The order of 2 forms of C₄H₅Cl, by two-sided energy bounds

A. Chloroprene, C₄H₅Cl, is the planar all-trans zigzag CH₂–C(Cl)–CH–CH₂, numbered 1 to 4 in that order, with Cl5 on C2. Its chain bonds lie in the yz plane at ±30° to +y, with the even atoms towards +z, and all its angles are 120°. It has C1–C2 = 1.35, C2–C3 = 1.47, C3–C4 = 1.35, C2–Cl5 = 1.75 and C–H = 1.09 Å. Its state is the lowest ¹A′ in Cs, from π₁² π₂² π₃².
B. C₄H₅Cl is the planar all-trans zigzag Cl–CH–CH–CH–CH₂, numbered 1 to 5 in that order. Its chain bonds lie in the yz plane at ±30° to +y, with the even atoms towards +z, and all its angles are 120°. It has Cl1–C2 = 1.74, C2–C3 = 1.35, C3–C4 = 1.46, C4–C5 = 1.35 and C–H = 1.09 Å. Its state is the lowest ¹A′ in Cs, from π₁² π₂² π₃².

At each geometry Ĥ is the Coulomb Hamiltonian of 6 π electrons (40 more are frozen) in 5 orbitals: the highest occupied π orbitals of restricted Hartree–Fock in cc-pVDZ, and the virtual combinations that complete the STO-3G π space by largest overlap. Its rounded integrals define a finite-basis problem, not the continuum one. Bound the energy differences, in mEh, from k Lanczos steps on each Hartree–Fock (HF) determinant. Bounds are rounded outwards. Widths are taken from the printed bounds; other table entries, intermediate steps and diagnostics use unrounded values.

As exceptions, Ritz differences, bounds on differences and percentages based on them come from bounds that are already rounded. The percentage after “at least” is rounded down.

Count each spectrum from its own HF energy (−613.849 Eh for A), so that the first Lanczos element is a₁ = 0. Later diagonal elements are a_k, and off-diagonal ones b_k. β is the second level rounded down, proved by an untimed Cholesky factorization of the whole matrix with its lowest state lifted. Percentages are the largest uncertified weights of excitations.
form | HF energy | states | second level | β | largest part of b₁² | b₁ | a₂ | b₂
A | 0 | 50 | 25% π₂ → π₄ | 280 | 23% π₂ π₃ → π₄ π₅ | 192.48 | 725.82 | 273.39
B | −2.61696 | 50 | 24% π₃² → π₄² | 279 | 25% π₂ π₃ → π₄ π₅ | 191.83 | 725.37 | 272.89

The lowest Ritz value U is an upper bound, and Temple's U − σ²/(β − U) a lower one. Lehmann's, the best from the same moments, is the lowest level after adding the diagonal element that makes β an eigenvalue. Take k = 2. For B, U = 725.37/2 − √(725.37²/4 + 191.83²) ≈ −47.61, with the residual σ = 272.89×47.61/√(191.83² + 47.61²) = 65.73, so Temple gives −47.61 − 65.73²/326.61 ≈ −60.9. Lehmann's extra element is 279 + 272.89²/(725.37 − 279 + 191.83²/279) = 407.8, which gives −59.0. For A, U = 725.82/2 − √(725.82²/4 + 192.48²) ≈ −47.88, with the residual σ = 273.39×47.88/√(192.48² + 47.88²) = 66.00, so Temple gives −47.88 − 66.00²/327.88 ≈ −61.2. Lehmann's extra element is 280 + 273.39²/(725.82 − 280 + 192.48²/280) = 409.3, which gives −59.3.

To enclose the difference between A and B (uncertified, 2.426), start from that of the HF energies, add a bound on the first one's correlation energy, and subtract the opposite bound on the second's. The correlation energies shown use Lehmann's bound:
k | ms | correlation, B | correlation, A | Ritz difference (no bound) | Temple | Lehmann | width/difference
1 | 0.2 | [−131.9, 0] | [−132.4, 0] | 2.6 | [−129.8, 134.6] | [−129.8, 134.6] | 110
2 | 0.3 | [−59.0, −47.6] | [−59.3, −47.8] | 2.4 | [−11.0, 15.8] | [−9.1, 13.9] | 9.5
3 | 0.5 | [−52.5, −51.2] | [−52.7, −51.5] | 2.32 | [0.9, 3.9] | [1.1, 3.7] | 1.1
4 | 0.5 | [−51.95, −51.71] | [−52.13, −51.91] | 2.42 | [2.10, 2.77] | [2.19, 2.66] | 0.19
6 | 0.7 | [−51.821, −51.808] | [−52.011, −52.000] | 2.42 | [2.406, 2.447] | [2.413, 2.438] | 0.010
8 | 0.9 | [−51.818, −51.816] | [−52.009, −52.007] | 2.43 | [2.422, 2.430] | [2.423, 2.428] | 0.0021

Against the uncertified −51.817 and −52.008, the printed upper bounds at k = 4 are off by 0.107 and 0.098, which cancel to 0.009 in their difference. In the enclosure they add, along with Lehmann's 0.133 and 0.122, to 0.46 before its own rounding. The first row to prove that A lies above B is k = 3. Correlation within this space lowers the difference by at least 7.2%.

form | largest weights (uncertified) | correlation, k = 8 | above B | kJ/mol | CCSD(T), kJ/mol
A | 93% RHF and 2.4% π₃² → π₄² | [−52.009, −52.007] | [2.423, 2.428] | [6.36, 6.38] | 0.8
B | 93% RHF and 2.2% π₃² → π₄² | [−51.818, −51.816] | 0 | 0 | 0

The last column, uncertified, correlates the valence electrons in all of cc-pVDZ. It puts A 87% below the middle of its interval, an effect of the small space that the bounds do not cover.